Bose–Hubbard model on the fishbone chain at filling 3/2

Each site of the infinite fishbone chain (a backbone of A sites, each with two B sites hanging from it) holds any number of bosons, n = b†b. An A site (1/3 of all) has 2 backbone bonds and 2 side bonds, and a B site has 1 side bond.
H = −Σ_backbone K_ij − 3 Σ_side K_ij + Σ u_i, with K_ij = b_i†b_j + h.c. and u = 10n(n − 1).
Bound e, the lowest energy per site at mean density ⟨n⟩ = 3/2.

Bounds and percentage ranges are rounded outwards (lower ends down, upper ends up). Gaps and other percentages come from the printed numbers.

Anderson's bound writes H as a sum of overlapping cluster Hamiltonians h, each at least its lowest level. A chemical potential handles the density: replacing u by v = u − 19n shifts e by −28.5. Each h conserves N = Σ n, so small N can be diagonalized (levels at or near the minimum are rounded down, to certified floors). For the tail of large N, h is bounded by a sum of one-site floors, since ±K_ij ≤ n_i + n_j.
A backbone bond has h = −K₁₂ + (1/8)(v₁ + v₂). On |2, 1⟩, |3, 0⟩ (symmetrized) it is [−53/8, −√3; −√3, 3/8]. For N = 0…4 the lowest levels are 0, −3.375, −5.858, −7.03, −7.0412. For whole n the floor is 1.25n² − 4.625n ≥ 1.6n − 7.45 on each end, so h ≥ 1.6N − 14.9, which is at least −6.9 from N = 5 on.
A side bond, from A to B, has h = −3K₁₂ + (3/8)v₁ + v₂. On |0, 3⟩, |1, 2⟩, |2, 1⟩, |3, 0⟩ it is [3, −3√3, 0, 0; −3√3, −201/8, −6, 0; 0, −6, −103/4, −3√3; 0, 0, −3√3, 9/8]. For N = 0…4 the lowest levels are 0, −19.715, −28.639, −32.2347, −31.113. For whole n the floor is 3.75n² − 13.875n ≥ 5n − 22.875 on A and 10n² − 32n ≥ 5n − 34 on B, so h ≥ 5N − 56.875, which is at least −31.875 from N = 5 on.
So e ≥ 28.5 + 1/3 × (−7.0412) + 2/3 × (−32.2347) ≥ 4.663.

For the star of bonds around an A site, let h be 0.92u − 16.52n at the centre, plus the mean of 0.08u − 1.07n − K over its 2 backbone neighbours, plus the mean of 2u − 35.18n − 6K over its 2 side neighbours. For N = 0…10 the lowest levels are 0, −21.342, −40.01, −55.246, −60.174, −61.287, −62.052, −62.4458, −62.443, −62.079, −61.317, and none is below −60.191 from there to N = 16. For whole n the floor is 9.2n² − 32.72n ≥ 3n − 34.64 on the centre, 0.4n² − 1.435n ≥ 3n − 12.21 on each of 2 tips and 10n² − 30.59n ≥ 3n − 27.18 on each of 2 tips, so h ≥ 3N − 113.42, which is at least −62.42 from N = 17 on. The stars add up to H with u replaced by u − 17.59n, so e ≥ 26.385 + 1/3 × (−62.4458) ≥ 5.569.

Trial states bound e from above. The best Gutzwiller product of one-site states that was found has probabilities P(0), P(1), … ≈ 0.025, 0.421, 0.479, 0.072, 0.003, <0.001, … with |⟨b⟩| = 1.09 on A, and 0.011, 0.549, 0.422, 0.018, <0.001, … with |⟨b⟩| = 0.91 on B. From its unrounded amplitudes, on-site energy 11.099 and hopping −4.765 give e ≤ 6.334. Products of clusters of 2 and 1 sites, holding 1/2 of the side bonds, give 6.117. Matrix-product states of bond dimension 2, 4, 8 and 12 give 5.874, 5.738, 5.726 and 5.724.

In the table, a cluster's bonds first have equal weights within a class, each with its share of its ends. Then each u, n and bond gets its own weight. The chemical potential is optimized for every entry. Sectors up to the listed N are certified one by one, on symmetric states, which hold the lowest level by Perron–Frobenius. Gaps from the reweighted bounds to 5.724 are relative to T = 5.21, the size of the hopping energy in the matrix-product state.
clusters | sites | N ≤ | states in the largest sector | e ≥ (equal) | e ≥ (reweighted) | gap | seconds
bonds | 2, 2 | 24 | 25 | 4.665 | 4.688 | 20% | 0.2
stars | 5 | 16 | 1485 | 5.559 | 5.570 | 3.0% | 1
sections 2 sites long | 6 | 15 | 2508 | 5.577 | 5.577 | 2.8% | 0.4

At the optimum the 6-site cluster has N = 9. Thus 5.577 ≤ e ≤ 5.724, and the Gutzwiller bound is too high by 11% to 15% of T.

With the hopping scaled by s, using reweighted sections 2 sites long:
s | e ≥ | Gutzwiller e ≤ | its largest |⟨b⟩|
1/4 | 9.128 | 9.329 | 0.84
1/2 | 8.071 | 8.479 | 0.95
3/4 | 6.875 | 7.471 | 1.03
5/4 | 4.199 | 5.096 | 1.13
3/2 | 2.759 | 3.776 | 1.16
2 | −0.271 | 0.940 | 1.21
As e is concave in s, the true hopping energy at s = 1 is at least (2.759 − 5.724)/0.5 = −5.93 and at most (5.724 − 8.071)/0.5 = −4.694.